Five s and d bosons between the U(5), O(6) and SU(3) limits: the lowest L = 4 level

In the interacting boson model of a nucleus, five bosons occupy one s and five d states. With n_d the number of d bosons, d̃_m = (−1)^m d_(−m) and T_k = [d† × d̃] coupled to rank k,
H = 4 n_d − Q·Q − 2 T₃·T₃, Q = d†s + s†d̃ − 0.6 (√7/2) T₂,
in units of the quadrupole strength. Bound E, the lowest energy with angular momentum L = 4.

After allowing for any numerical error, bounds are rounded outwards (lower ones down, upper ones up), and gaps come from the printed numbers. In the pair matrices, diagonal elements are rounded down, and the others away from zero.

Q = 0.4 Q′ + 0.6 Q″ mixes generators of O(6) and SU(3), so Q·Q = 0.4 Q′·Q′ + 0.6 Q″·Q″ − 0.42 T₂·T₂. In the labels σ of O(6) and τ of O(5), Q′·Q′ = σ(σ + 4) − τ(τ + 3), while Q″·Q″ = C/2 − 3L(L + 1)/8 with the SU(3) Casimir C = λ² + μ² + λμ + 3λ + 3μ, and T₂·T₂ = [4n_d(n_d + 5) − 4τ(τ + 3) + L(L + 1)]/14. Also T₃·T₃ = τ(τ + 3)/2 − L(L + 1)/10. So at L = 4, H = f − 0.4 σ(σ + 4) − 0.3 C, with f = 4.6 n_d + 0.12 n_d² − 0.72 τ(τ + 3) + 9.1, and E is at least the sum of the parts' minima. This L allows τ = 2, 3, 4, 5 with n_d = τ, τ + 2, …, and f is least at n_d = 5, τ = 5. With σ ≤ 5 and C ≤ 10·13 (at λ = 10, μ = 0), E ≥ 6.3 − 18 − 39 ≥ −50.70. The first two parts both conserve τ, and together are tridiagonal in n_d, since σ(σ + 4) = 5·9 − P†P with P = d̃·d̃ − s². At τ = 5 the only element is (−11.7). Next, τ = 4 has no level below −8.74, τ = 3 none below −6.55 and τ = 2 none below −5.07. So E ≥ −11.70 − 39 ≥ −50.70.

H is also a sum over 10 pairs, once one-body terms are shared among 4 partners. On the pair states (s², d²) of spin 0, (sd, d²) of spin 2 and d² of spin 4, the pair Hamiltonian, rounded so that its lowest eigenvalues can only fall, is [−2.5, −4.4722; −4.4722, 4.125], [−3.3575, 2.245; 2.245, −3.145] and −0.975, with lowest eigenvalues ≥ −4.7529, −5.4988 and −0.975. So E ≥ 10·(−5.4988) ≥ −54.99. Fixing ⟨L·L⟩ = 20 gives −46.06. That optimum is no state, since its unrounded moments give Var(n_d) ≈ −0.69.

Squares of one-body operators can't be negative, so they can be subtracted from H first, as can any multiple of L·L − 20, which vanishes in this sector. The best choice, rounded, is O₁†·O₁ + 0.25 (n_d − 3.3)² + 0.309 (L·L − 20), with O₁ = −0.22 d†s − 0.37 s†d̃ − 0.57 (√7/2) T₂. The pair matrices become [−2.2753, −4.8362; −4.8362, 5.9618], [−3.5475, 1.6159; 1.6159, −1.7814] and −4.5059, with lowest eigenvalues ≥ −4.5091, −4.5059 and −4.5059. So E ≥ 10·(−4.5091) ≥ −45.10. Unrounded, the bound is −45.07. Reoptimized, it falls to −45.13 without the squares in n_d and −45.52 without the squares of rank 2, while any other one kind can be left out to these digits.

The lowest L = 4 states of the three symmetry limits, and diagonalization (16 states), give upper bounds. The relaxations' moments are uncertified.
source | bound on E | ⟨n_d⟩ | ⟨n_d²⟩ | ⟨Q·Q⟩ | ⟨T₃·T₃⟩
U(5) vibrator | ≤ −28.61 | 2.00 | 4.00 | 30.62 | 3.00
O(6) γ-soft rotor | ≤ −33.60 | 2.50 | 7.00 | 37.61 | 3.00
SU(3) rotor | ≤ −40.23 | 3.33 | 12.06 | 43.76 | 4.90
diagonalization | ≤ −42.49 | 2.94 | 9.37 | 43.60 | 5.32
with squares (40 ms) | ≥ −45.07 | 3.30 | 10.90 | 42.72 | 7.77
pairs and L·L (20 ms) | ≥ −46.06 | 3.53 | 11.80 | 41.79 | 9.20
So −45.07 ≤ E ≤ −42.49, with the lower bound from the unrounded squares, which aren't printed. Relative to the quadrupole energy 43.60, the gaps are 19% for the separate Casimirs, 19% for the tridiagonal bound, 8.2% for pairs with ⟨L·L⟩ fixed and 5.9% with squares.

Two lower bounds and the upper bound, for even L up to 8:
L | tridiagonal | with squares | E ≤
0 | −54.65 | −50.77 | −47.84
2 | −57.07 | −49.13 | −46.24
4 | −50.70 | −45.07 | −42.49
6 | −40.69 | −37.11 | −35.77
8 | −27.04 | −25.08 | −25.07
E(2) − E(0) lies between −1.29 and 4.53, so these bounds don't order the two.